Delsarte–Yudin and Cohn–Woo three-point bounds for 17 particles on the sphere S³ with the Coulomb repulsion 1/r

N = 17 classical particles lie on the unit sphere in ℝ⁴, and r is the chord between two. The energy E sums 1/r over all 136 pairs, and E₀ is its minimum.

Bounds are rounded outwards (lower ones down, upper ones up). The percentages that pairs and triples leave or close come from the printed bounds.

With t = x·y = 1 − r²/2, a pair has f(t) = 1/(2 − 2t)^(1/2). The zonal polynomials of S³ are P₁ = t, P₂ = (4t² − 1)/3, P₃ = 2t³ − t, P₄ = (16t⁴ − 12t² + 1)/5, P₅ = (16t⁵ − 16t³ + 3t)/3, … By the addition theorem, each structure factor S_k = 1 + (2/17) Σ_pairs P_k(t) is a sum of squares. For h = Σ c_k P_k,
E = 144.5 c₀ − 8.5 h(1) + Σ_pairs (f − h) + 8.5 Σ_(k≥1) c_k S_k,
so E₀ ≥ 144.5 c₀ − 8.5 h(1) if h ≤ f and c₁, c₂, … ≥ 0.

Where should h touch f? The uniform moments are ⟨t^j⟩ = 0, 1/4, 0, 1/8, 0, … If S₁ to S_m vanished, a particle's 16 partners would have Σ t^j = 17⟨t^j⟩ − 1 = −1, 13/4, −1, 9/8, −1, … up to j = m. Rule m, the Gauss or Radau quadrature for these sums, puts w partners at each root t of a polynomial. As f's derivatives are nonnegative, its Hermite interpolant there is an h ≤ f. Each has c_k ≥ 0, and proves E₀ ≥ 8.5 Σ w f. The last column is the rule's own 1 + Σ w P_(m+1)(t), which no real configuration can make negative. All entries are calculated from the unrounded t and w.
m | polynomial | t (w) | f(t) | lower bound | S_(m+1)
1 | 16t + 1 | −1/16 (16) | 0.6860 | 93.29 | −4.3
2 | (t + 1)(20t − 3) | −1 (2.96), 3/20 (13.04) | 0.5000, 0.7670 | 97.59 | −3.8
3 | 16t² + 4t − 3 | −0.576 (6.89), 0.326 (9.11) | 0.5633, 0.8611 | 99.668 | −0.85
4 | (t + 1)(18t² + 2t − 3) | −1 (0.65), −0.468 (7.06), 0.356 (8.29) | 0.5000, 0.5837, 0.8814 | 99.892 | 1.3
At m = 5, 6t³ + 12t² + t − 2 has a root outside (−1, 1). Rule 4 has S₆ = 3.8, S₇ = −0.58, S₈ = 0.39, S₉ = 0.71, S₁₀ = 1.7. Imposing S_k ≥ 0 up to k = 18 gives 99.904.

For an explicit h of degree 4, round the nodes to −1, −0.45, −0.45, 0.35, 0.35 (doubled where h is tangent). Calculated unrounded and shown to 5 decimals, f's divided differences are
order 0: 0.5, 0.58722, 0.58722, 0.87706, 0.87706
order 1: 0.15858, 0.20249, 0.3623, 0.67466
order 2: 0.07983, 0.19976, 0.39045
order 3: 0.08884, 0.23837
order 4: 0.11076
h = 0.5 + 0.15858(t + 1) + 0.07983(t + 1)(t + 0.45) + 0.08884(t + 1)(t + 0.45)² + 0.11076(t + 1)(t + 0.45)²(t − 0.35)
= 0.70465 + 0.35197t + 0.29708t² + 0.26052t³ + 0.11076t⁴
= 0.79276 + 0.48223 P₁ + 0.28511 P₂ + 0.13026 P₃ + 0.03461 P₄.
Here f − h = (t + 1)(t + 0.45)²(t − 0.35)² f⁽⁵⁾(ξ)/120 ≥ 0, h(1) = 1.725 and E₀ ≥ 99.89.

Could real particles follow rule 4? Call its shells A, B, C. The polynomials ℓ_a = Σ ℓ_ak P_k that are 1 on shell a and 0 on the others are 0.1154 + 0.1538 P₁ + 1.0385 P₂, 0.2426 − 1.4668 P₁ − 1.7095 P₂, 0.642 + 1.313 P₁ + 0.671 P₂. Sums of their products would be uniform averages, so a pair in shell c, at t, would carry 17 Σ ℓ_ak ℓ_bk P_k(t)/n_k − ℓ_a(1)δ_bc − ℓ_b(1)δ_ac triangles with the other sides a and b, where n_k = 1, 4, 9 counts harmonics. The table uses the unrounded t and ℓ, and takes each triangle on one of its sides.
ab on c | Gram determinant | count
AA on A | −4 | −0.453
AB on A | −2.154 | 1.015
AC on A | −0.414 | −0.909
BB on A | −0.874 | −2.623
BC on A | −0.012 | 8.666
CC on A | −0.508 | 0.53
BB on B | 0.14 | 2.362
BC on B | 0.592 | 3.94
CC on B | 0.408 | 3.545
CC on C | 0.709 | 4.227
The count is negative for AA on A, AC on A and BB on A. The count is positive, although a negative determinant forbids the triangle, for AB on A, BC on A and CC on A.

For three distinct particles x, y, z let u = x·y, v = x·z, p = y·z − uv and q = (1 − u²)(1 − v²). The zonal polynomials of the azimuths about x become Q₀ = 1, Q₁ = p, Q₂ = (3p² − q)/2, Q₃ = (5p³ − 3pq)/2, Q₄ = (35p⁴ − 30p²q + 3q²)/8, Q₅ = (63p⁵ − 70p³q + 15pq²)/8, … Averaged over triples, M_k[i, j] = 15⟨u^i v^j Q_k⟩ + ⟨u^(i+j) (1 − u²)^k⟩ is positive semidefinite, by the same addition theorem, and the Gram determinant requires q ≥ p². A semidefinite program adds this up to total degree D, and interval arithmetic verifies its bound.
D | moments | nearest shells t (w) with w > 0.06, uncertified | lower bound | seconds
8 | 40 | −1 (0.4), −0.74 (1.3), −0.41 (6.2), 0.23 (0.4), 0.37 (7.8) | 99.927 | 0.2
10 | 66 | …, −0.79 (1), −0.48 (5.1), −0.2 (1.7), 0.35 (6.2), 0.43 (1.7) | 99.9606 | 0.4
12 | 101 | …, −0.51 (3.4), −0.33 (2.9), 0.06 (0.7), 0.37 (7.5), 0.53 (0.1) | 99.9696 | 0.8
14 | 146 | …, −0.67 (2.1), −0.4 (4.6), −0.19 (0.7), 0.21 (1.2), 0.38 (6.8) | 99.9753 | 7.7
16 | 203 | …, −0.48 (3.4), −0.32 (2.3), 0.06 (0.9), 0.33 (2.8), 0.4 (4.7) | 99.9814 | 29

The best of 1000 numerical descents has, numerically, 5 kinds of site (6 + 3 + 3 + 3 + 2), with t from −0.991 to 0.478. Its verified energy gives 99.9814 ≤ E₀ ≤ 100.0453. Random positions average 115.44, so the correlation energy (the amount that the upper bound saves) is 15.39. Pairs alone leave 0.92% of the correlation energy. Triples close 16.3% of that at D = 8, 40.1% at D = 10, 46.4% at D = 12, 50.5% at D = 14 and 54.8% at D = 16, leaving 0.42%.

At D = 10 the gain over pairs (uncertified) falls to 11% without M₁, 39% without M₂ and 19% without M₃. It stays above 95% without any one of q ≥ p², M₀, M₄ and M₅. At D = 16, S₁ to S₈ are 0, 0.0012, 0.00019, 0.075, 1.6, 2.7, 0.40, 0.37 in the relaxed optimum (where 0 means under 10⁻⁴) and 5.0×10⁻⁷, 0.0032, 0.015, 0.085, 1.7, 2.5, 0.39, 0.58 in the trial. On the trial, the certificate's slack comes from penalized triangles (29%), M₂ (22%), M₃ (18%), M₄ (11%), M₀ (10%) and smaller terms (10%). No pair's slack can exceed the gap, so interval bounds on it show that a ground state has every r ≥ 0.45.